Charge transfer with four strictly correlated electrons on 10 sites of a square lattice

A finite lattice model has four electrons, at most one per site. The sites are A (0,0), B (1,0), C (2,0), D (3,0), E (0,1), F (1,1), G (2,1), H (3,1), J (0,2), K (2,2):

  A B C D
  E F G H
  J   K

The gate-screened pair energy 200(1/r − 1/√(r² + 16)) is rounded to w = 151, 94, 55, 46, 30, 27, 24, 18 at squared distances r² = 1, 2, 4, 5, 8, 9, 10, 13. For 0 ≤ x ≤ 0.9 the mean occupations are ρ = A 0.9 − x, B 0.5, C 0.3, D x, E 0.6, F 0.4, G 0.3, H 0.2, J 0.5, K 0.3. A plan is a mixture of configurations (lists of occupied sites) with these means, and V(x) is the least mean repulsion of any plan.

The pair energies are
    B   C   D   E   F   G   H   J   K
A 151  55  27 151  94  46  24  55  30
B     151  55  94 151  94  46  46  46
C         151  46  94 151  94  30  55
D              24  46  94 151  18  46
E                 151  55  27 151  46
F                     151  55  94  94
G                         151  46 151
H                              24  94
J                                  55

Lower bounds. For a potential u on the sites, let c be the least of repulsion minus summed u over the 210 configurations. Averaging over a plan gives V(x) ≥ c + Σ u_i ρ_i(x), a line of slope u_D − u_A. Each u below is optimal at the stated x, and a configuration that attains c is in brackets.
1. At x = 0, u = (207, 232, 97, 0, 255, 238, 119, 21, 102, 46) has c = 591 − 813 = −222 (ABEG) and Σuρ = 684.3 − 207x, so V ≥ 462.3 − 207x.
2. At x = 0.9, u = (0, 64, 99, 96, 102, 160, 112, 54, 36, 7) has c = 334 − 292 = 42 (ADFJ) and Σuρ = 251.4 + 96x, so V ≥ 293.4 + 96x.
3. Lines 1 and 2 cross at x ≈ 0.56, where u = (44, 98, 89, 0, 146, 184, 137, 13, 70, 32) has c = 422 − 387 = 35 (ACFJ) and Σuρ = 364.8 − 44x, so V ≥ 399.8 − 44x.
4. Lines 1 and 3 cross at x ≈ 0.38, where u = (175, 194, 91, 0, 226, 245, 155, 15, 70, 50) has c = 591 − 750 = −159 (ABEG) and Σuρ = 614.9 − 175x, so V ≥ 455.9 − 175x.
5. Lines 2 and 3 cross at x = 0.76, where u = (31, 85, 130, 42, 133, 172, 124, 0, 57, 19) has c = 422 − 390 = 32 (ACFJ) and Σuρ = 329.4 + 11x, so V ≥ 361.4 + 11x.
6. Lines 3 and 4 cross at x ≈ 0.43, where u = (81, 100, 91, 0, 181, 184, 139, 15, 70, 34) has c = 383 − 387 = −4 (ACEK) and Σuρ = 422.3 − 81x, so V ≥ 418.3 − 81x.
7. Lines 3 and 5 cross at x ≈ 0.70, where u = (43, 97, 88, 0, 145, 184, 136, 12, 69, 31) has c = 422 − 384 = 38 (ACFJ) and Σuρ = 361.2 − 43x, so V ≥ 399.2 − 43x.

Upper bounds. At both ends, and wherever the highest line changes, a plan attains it:
x = 0: 0.2 ABEG + 0.2 ABEK + 0.2 ACFJ + 0.2 AFHJ + 0.1 ACEK + 0.1 BEGJ costs 0.2·591 + 0.2·518 + 0.2·422 + 0.2·346 + 0.1·383 + 0.1·486 = 462.3.
Lines 1 and 4, x = 6.4/32 = 0.2: 0.2 ABEG + 0.2 ACFJ + 0.2 AFHJ + 0.2 BDEK + 0.1 ACEK + 0.1 BEGJ costs 0.2·591 + 0.2·422 + 0.2·346 + 0.2·311 + 0.1·383 + 0.1·486 = 420.9.
Lines 4 and 6, x = 37.6/94 = 0.4: 0.2 ACFJ + 0.2 AFHJ + 0.2 BDEG + 0.2 BDEK + 0.1 ACEK + 0.1 BEGJ costs 0.2·422 + 0.2·346 + 0.2·416 + 0.2·311 + 0.1·383 + 0.1·486 = 385.9.
Lines 6 and 3, x = 18.5/37 = 0.5: 0.3 BDEK + 0.2 ACFJ + 0.1 ADGJ + 0.1 AFHJ + 0.1 BDEG + 0.1 BEGJ + 0.1 CEFH costs 0.3·311 + 0.2·422 + 0.1·286 + 0.1·346 + 0.1·416 + 0.1·486 + 0.1·467 = 377.8.
Lines 3 and 7, x = 0.6: 0.3 BDEK + 0.2 ACFJ + 0.2 BDEG + 0.1 AFHJ + 0.1 CFHJ + 0.1 DEGJ costs 0.3·311 + 0.2·422 + 0.2·416 + 0.1·346 + 0.1·391 + 0.1·388 = 373.4.
Lines 7 and 5, x = 37.8/54 = 0.7: 0.3 BDEK + 0.2 BDEG + 0.2 CFHJ + 0.1 ACFJ + 0.1 ADFJ + 0.1 DEGJ costs 0.3·311 + 0.2·416 + 0.2·391 + 0.1·422 + 0.1·334 + 0.1·388 = 369.1.
Lines 5 and 2, x = 68/85 = 0.8: 0.3 BDEK + 0.2 BDEG + 0.2 CFHJ + 0.1 ADFJ + 0.1 CDFJ + 0.1 DEGJ costs 0.3·311 + 0.2·416 + 0.2·391 + 0.1·334 + 0.1·433 + 0.1·388 = 370.2.
x = 0.9: 0.3 BDEK + 0.2 BDEG + 0.2 CDFJ + 0.1 CFHJ + 0.1 DEGJ + 0.1 DFHJ costs 0.3·311 + 0.2·416 + 0.2·433 + 0.1·391 + 0.1·388 + 0.1·388 = 379.8.
Mixing neighbouring plans attains it in between, so V is exact throughout. Its greatest sag below its end-to-end chord is 39.73, and relative to that the largest gap was 71% with 2 lines, 15% with 3, 8.6% with 4, 6.7% with 5 and 0.25% with 6.

At a kink two potentials are optimal, so their difference stops a combination of counts n from fluctuating:
x | slope | in every optimal plan
0.2 | −207 → −175 | 68n(G) + 39n(F) + 36n(K) + 32n(D) + 26n(CH) + 3n(E) − 6n(B) = 65, and also n(ABJK) = 2
0.4 | −175 → −81 | 94n(AB) + 61n(F) + 45n(E) + 16n(GK) = 155, and also n(AB) = 1
0.5 | −81 → −44 | 2n(DFJ) − 33n(E) − 35n(A) = −31, and also n(AE) = 1
0.6 | −44 → −43 | n(DF) = 1
0.7 | −43 → 11 | n(CD) = 1
0.8 | 11 → 96 | 85n(DH) + 19n(FGK) + 10n(BJ) = 114, and also n(DH) = 1
For any bias b between −175 and −81, V(x) − bx is least at x = 0.4.